Order of two Bloch levels at k = (1/2, 0, 1) in a base-centred orthorhombic lattice with space group Aem2

A particle in the infinite continuum has H = −∇² + V, with

V = −0.2 C₁ − 0.1 C₂ + 0.2 C₃
C₁ = cos x
C₂ = sin 2z
C₃ = sin x sin y cos z

The coordinates are the phases bᵢ·r of the conventional cell's reciprocal basis, so ∇² = ∂x² + 1.5∂y² + 0.5∂z², with energies in units of ħ²b₁²/2m. Reciprocal vectors G = (h, j, l) have integer entries with j + l even, and |G|² = h² + 1.5j² + 0.5l².

At Bloch vector k = (1/2, 0, 1), sector A is even under (x, y, z) → (−x, −y, z), and odd under (−x, y + π, z). Sector B is even under (−x, y + π, z), and odd under (x, −y + π, z). Bound their lowest levels, E_A and E_B, and Δ = E_B − E_A.

Bounds are rounded outwards (lower ones down, upper ones up). Percentages, and bounds on Δ for this V, come from the printed numbers.

Term by term V ≥ −(0.2×1 + 0.1×1 + 0.2×1) = −0.5, and subdividing the cell proves V ≥ v = −0.353.

Sector A has symmetrized waves of kinetic energy 1.75, 3.75, 3.75, …, of which eight are needed.

function | kinetic energy t | mean square
f₁ = cos(x/2) cos y | 1.75 | 1/4
f₂ = cos(3x/2) cos y | 3.75 | 1/4
f₃ = cos(x/2) cos y sin 2z | 3.75 | 1/8
f₄ = cos(3x/2) cos y sin 2z | 5.75 | 1/8
f₅ = sin(x/2) sin 2y cos z | 6.75 | 1/8
f₆ = cos(5x/2) cos y | 7.75 | 1/4
f₇ = sin(3x/2) sin 2y cos z | 8.75 | 1/8
f₈ = sin(5x/2) sin 2y cos z | 12.75 | 1/8

C₁f₁ = (1/2) f₁ + (1/2) f₂
C₂f₁ = f₃
C₃f₁ = (1/4) f₅ + (1/4) f₇
Vf₁ = −0.1 f₁ − 0.1 f₂ − 0.1 f₃ + 0.05 f₅ + 0.05 f₇
C₁f₂ = (1/2) f₁ + (1/2) f₆
C₂f₂ = f₄
C₃f₂ = −(1/4) f₅ + (1/4) f₈
Vf₂ = −0.1 f₁ − 0.1 f₄ − 0.05 f₅ − 0.1 f₆ + 0.05 f₈

So f₁ has energy θ = 1.75 − 0.1 = 1.65, and squared couplings (after normalization) w₂ = 0.1² = 0.01, w₃ = 0.1²/2 = 0.005, w₅ = 0.05²/2 = 0.00125 and w₇ = 0.05²/2 = 0.00125. Orthogonal to f₁ and f₂, H ≥ t + v ≥ 3.75 − 0.353 = 3.397. So E = 1.6419 is a lower bound if the Schur complement of H − E on f₁ and f₂ is nonnegative. Each other function lowers that by at most the product of its couplings over t + v − E, which leaves 1/4 × [[a, b], [b, c]], with
a = 0.0081 − 0.005/1.7551 − 0.00125/4.7551 − 0.00125/6.7551 ≥ 0.0048
c = 2.1081 − 0.005/3.7551 − 0.00125/4.7551 − 0.01/5.7551 − 0.00125/10.7551 ≥ 2.10465
|b| = |−0.1 + 0.00125/4.7551| ≤ 0.09974
As a > 0 and ac ≥ b², E_A ≥ 1.6419. From above, f₁ + u f₂ has energy (1.65 − 0.2 u + 3.75 u²)/(1 + u²), and u = 0.048 gives E_A ≤ 1.6453.

Sector B starts at t = 1.75, 3.75, 3.75, …, of which eight are needed.

function | t | mean square
g₁ = sin(x/2) cos y | 1.75 | 1/4
g₂ = sin(3x/2) cos y | 3.75 | 1/4
g₃ = sin(x/2) cos y sin 2z | 3.75 | 1/8
g₄ = sin(3x/2) cos y sin 2z | 5.75 | 1/8
g₅ = cos(x/2) sin 2y cos z | 6.75 | 1/8
g₆ = sin(5x/2) cos y | 7.75 | 1/4
g₇ = cos(3x/2) sin 2y cos z | 8.75 | 1/8
g₈ = cos(5x/2) sin 2y cos z | 12.75 | 1/8

C₁g₁ = −(1/2) g₁ + (1/2) g₂
C₂g₁ = g₃
C₃g₁ = (1/4) g₅ − (1/4) g₇
Vg₁ = 0.1 g₁ − 0.1 g₂ − 0.1 g₃ + 0.05 g₅ − 0.05 g₇
C₁g₂ = (1/2) g₁ + (1/2) g₆
C₂g₂ = g₄
C₃g₂ = (1/4) g₅ − (1/4) g₈
Vg₂ = −0.1 g₁ − 0.1 g₄ + 0.05 g₅ − 0.1 g₆ − 0.05 g₈

Here θ = 1.75 + 0.1 = 1.85, and w₂ = 0.1² = 0.01, w₃ = 0.1²/2 = 0.005, w₅ = 0.05²/2 = 0.00125 and w₇ = 0.05²/2 = 0.00125. Keeping g₁ and g₂, with E = 1.841 below 3.75 − 0.353:
a = 0.009 − 0.005/1.556 − 0.00125/4.556 − 0.00125/6.556 ≥ 0.00532
c = 1.909 − 0.005/3.556 − 0.00125/4.556 − 0.01/5.556 − 0.00125/10.556 ≥ 1.9054
|b| = |−0.1 − 0.00125/4.556| ≤ 0.10028
As a > 0 and ac ≥ b², E_B ≥ 1.841. From above, g₁ + u g₂ has energy (1.85 − 0.2 u + 3.75 u²)/(1 + u²), and u = 0.052 gives E_B ≤ 1.8448.

So far 0.1957 ≤ Δ ≤ 0.2029, which already puts A lower. Now let P project on a sector's n functions of least kinetic energy, listed above or not. Ritz's upper bound ignores the rest. Schur's lower bound keeps the couplings to them, but lowers V to −0.353 among them. Aronszajn's lowers W = V + 0.353 ≥ 0 to WP(PWP)⁻¹PW, and also bounds the second level, which Temple's inequality needs.

sector | n | Ritz (upper) | Schur | Aronszajn | Temple | (upper − best lower)/splitting | time
A | 1 | 1.6500 | 1.6410 | 1.6413 | 1.6399 | 4.4% | 5 ms
A | 4 | 1.64277 | 1.64232 | 1.64232 | 1.64153 | 0.23% | 5 ms
A | 9 | 1.64254 | 1.64233 | 1.64234 | 1.64188 | 0.10% | 4 ms
A | 23 | 1.64234818 | 1.64234814 | 1.64234814 | 1.64234797 | 2.0×10⁻⁵% | 6 ms
B | 1 | 1.8500 | 1.8399 | 1.8401 | 1.8386 | 5.0% | 3 ms
B | 4 | 1.84227 | 1.84175 | 1.84175 | 1.84084 | 0.26% | 4 ms
B | 9 | 1.84197 | 1.84177 | 1.84178 | 1.84133 | 0.095% | 4 ms
B | 23 | 1.84178896 | 1.84178891 | 1.84178891 | 1.84178870 | 2.5×10⁻⁵% | 6 ms

Hence 0.19944073 ≤ Δ ≤ 0.19944082, and A is lower. Among all the levels at this k (uncertified), E_A is band 5.

First-order perturbation theory gives Δ = 0.2. Second order gives 1.65 − 0.015/2 − 0.00125/5 − 0.00125/7 ≈ 1.64207 for A, which is provably too low, by about 0.14% of |Δ|. For B it gives 1.85 − 0.015/2 − 0.00125/5 − 0.00125/7 ≈ 1.84207, which is provably too high, by about 0.14% of |Δ|.

With λV in place of V, second order predicts Δ ≈ 0.2 λ.

λ | predicted | certified Δ
−1 | −0.200 | [−0.200, −0.199]
0.25 | 0.0500 | [0.0499, 0.0500]
0.5 | 0.100 | [0.0999, 0.1000]
1 | 0.200 | [0.199, 0.200]
2 | 0.400 | [0.395, 0.396]
4 | 0.800 | [0.765, 0.766]